Josephson array at offset charge 1/4 on the hexagonal close-packed lattice: moment bootstrap

On the infinite hexagonal close-packed lattice, each site has a phase θ and an integer charge n = −i∂/∂θ. A site has 6 in-plane bonds and 6 interlayer bonds. With ν = n − 1/4 and θ_ij = θ_i − θ_j,
H = ½ Σ ν_i² − (1/8) Σ_in-plane cos θ_ij − (1/16) Σ_interlayer cos θ_ij.
Bound the ground-state energy per site, e.

Bounds and proved ranges are rounded outwards (lower ends down, upper ends up). Gaps come from the rounded bounds.

A first lower bound is an uncertainty relation. Let C + iS = (1/8) Σ_in-plane exp i(θ − θ_j) + (1/16) Σ_interlayer exp i(θ − θ_j) around a site, so that C² + S² ≤ 81/64. For A = ν − i(1/2)S, A†A ≥ 0 reads ν² ≥ ½C − ¼S². A site's energy is at least ½ν² − ½C ≥ (1/8)C² − ¼C − 81/512, so e ≥ −145/512. Using instead ν² ≥ 1/16 and C ≤ 9/8 gives −17/32.

Trial states give the upper bounds −0.1019 from a mean-field product with ⟨n⟩ = 0.23 and |⟨exp iθ⟩| = 0.72; −0.1037 from a product of clusters of 4 sites.

The bootstrap works with the moments of a large periodic lattice's ground state, which stays a ground state when averaged over the space group, complex conjugation and the global phase. Let 1 be a neighbour of site 0 across an in-plane bond and 2 be a neighbour across an interlayer bond, with a prime for another such neighbour, and average over the choices. Products are Weyl-ordered. Then
e = ½⟨ν²⟩ − (3/8)⟨cos(θ₀ − θ₁)⟩ − (3/16)⟨cos(θ₀ − θ₂)⟩.
Minimizing this under constraints that the ground state obeys gives a lower bound. For any operators O, the matrix ⟨O†O′⟩ is positive (positivity), and ⟨[H, O]⟩ = 0 (stationarity). As no O can lower the energy, the matrix G(O, O′) = ½⟨O†[H, O′] + O′†[H, O]⟩ is positive too (stability). For example,
⟨[H, ν₀ exp i(θ₀ − θ₁)]⟩ = −1/16 − (5/16)⟨cos(θ₁ − θ₁′)⟩ − (3/16)⟨cos(θ₁ − θ₂)⟩ − ⟨ν₀ν₁ cos(θ₀ − θ₁)⟩ + ⟨ν₀² cos(θ₀ − θ₁)⟩ + (1/16)⟨cos(2θ₀ − 2θ₁)⟩ + (5/16)⟨cos(2θ₀ − θ₁ − θ₁′)⟩ + (3/16)⟨cos(2θ₀ − θ₁ − θ₂)⟩ = 0
⟨[H, ν₀ exp i(θ₀ − θ₂)]⟩ = −1/32 − (3/8)⟨cos(θ₁ − θ₂)⟩ − (5/32)⟨cos(θ₂ − θ₂′)⟩ − ⟨ν₀ν₂ cos(θ₀ − θ₂)⟩ + ⟨ν₀² cos(θ₀ − θ₂)⟩ + (1/32)⟨cos(2θ₀ − 2θ₂)⟩ + (3/8)⟨cos(2θ₀ − θ₁ − θ₂)⟩ + (5/32)⟨cos(2θ₀ − θ₂ − θ₂′)⟩ = 0
G(exp(iθ), exp(iθ)) = 1/2 + ⟨ν⟩
G(exp(−iθ), exp(−iθ)) = 1/2 − ⟨ν⟩
G(exp i(θ₀ − θ₁), exp i(θ₀ − θ₁)) = 1

The first rung is positivity for the operators 1, ν₀, and ν_j and exp ±iθ_0j for the 12 neighbours j of site 0. Later rungs add stationarity and stability, which grow with the moments in use, and these groups of operators (not counting any that the first rung has):
phases (13 operators): exp iθ within one step
doubles (24 operators): exp 2iθ_ij on bonds at site 0
kicks (148 operators): exp iθ_i times 1, ν_i, ν_j or exp iθ_ij, and adjoints, on the same bonds
currents (48 operators): ν_i exp ±iθ_ij there
integers: ⟨O†N(N − 1)O′⟩ is positive for phase factors O, as N = n₀ or n₀ + n_j is a whole number
Each dual certificate is checked in interval arithmetic. Its residual is controlled by a priori bounds from ⟨ν²⟩ ≤ 1.2, which holds because e is at most the energy of n = 0.

Each row keeps the earlier constraints. Where there was a choice, the first column shows the gap that each candidate would leave, and the best was taken. Gaps to −0.1037 are relative to the best trial state's gain over the state n = 0, which is 1/32 + 0.1037 ≈ 0.1350.
gap if added | added | moments | largest matrix | e ≥ | gap | seconds (other candidates excluded)
– | first rung | 45 | 38 | −0.1928 | 66% | 0.03
phases 66%, doubles 46%, kicks 29%, currents 30%, integers 66%, stationarity 66%, stability 66% | kicks | 198 | 74 | −0.1427 | 29% | 0.3
phases 29%, doubles 29%, currents 29%, integers 28%, stationarity 28%, stability 29% | integers | 562 | 74 | −0.1414 | 28% | 0.6
phases 28%, doubles 28%, currents 26%, stationarity 28%, stability 28% | currents | 572 | 86 | −0.1388 | 26% | 0.9
phases 26%, doubles 23%, stationarity 24%, stability 26% | doubles | 614 | 110 | −0.1351 | 23% | 1
phases 23%, stationarity 23%, stability 23% | stationarity | 614 | 110 | −0.1345 | 23% | 1
phases 23%, stability 23% | phases | 614 | 110 | −0.1345 | 23% | 1
– | stability | 658 | 110 | −0.1345 | 23% | 1
The last rung has 39 stationarity equations. Its gap is 28% without currents, 25% without integers, 24% without doubles and still 23% without any one of stationarity, kicks, phases or stability.

Some optimal moments of the first and last rungs follow. They are uncertified, and quantities at an optimum use their unrounded values. Extremizing a moment on the last rung, with the energy held below the best trial state's, proves a range for it. A dash marks a first-rung moment that isn't in e.
moment | first rung | last rung | proved range
⟨ν⟩ | – | −0.02 | −0.16 to 0.14
⟨ν²⟩ | 0.24 | 0.34 | 0.25 to 0.48
⟨cos(θ₀ − θ₁)⟩ | 0.56 | 0.55 | 0.40 to 0.62
⟨cos(θ₀ − θ₂)⟩ | 0.55 | 0.53 | 0.30 to 0.61
⟨ν₀ν₁⟩ | – | −0.04 | −0.11 to 0.07
⟨cos(2θ₀ − 2θ₁)⟩ | – | 0.09 | −0.01 to 0.14
The mean charge ⟨n⟩ = ⟨ν⟩ + 1/4 is strictly between 0 and 1, which excludes a Mott insulator of integer filling. In all, −0.1345 ≤ e ≤ −0.1037. Fitted to the last rung's moments, the operator A ≈ ν₀ + 0.021 − 0.13i Σ_in-plane sin θ_0j − 0.084i Σ_interlayer sin θ_0j + 0.014i Σ_in-plane sin 2θ_0j + 0.0046i Σ_interlayer sin 2θ_0j has ⟨A†A⟩ = 0.0022 before rounding, against 0.34 for its first term alone, so its square is a nearly tight constraint.

With kicks, integers, currents, doubles and stationarity added, at other Josephson couplings:
factor | e ≥ | trial state's e | ⟨ν⟩
1/4 | 0.0282 | 0.0295 | −0.254 to −0.225
1/2 | −0.005 | 0.016 | −0.28 to 0.10
2 | −0.479 | −0.444 | −0.26 to 0.26
4 | −1.299 | −1.255 | −0.30 to 0.30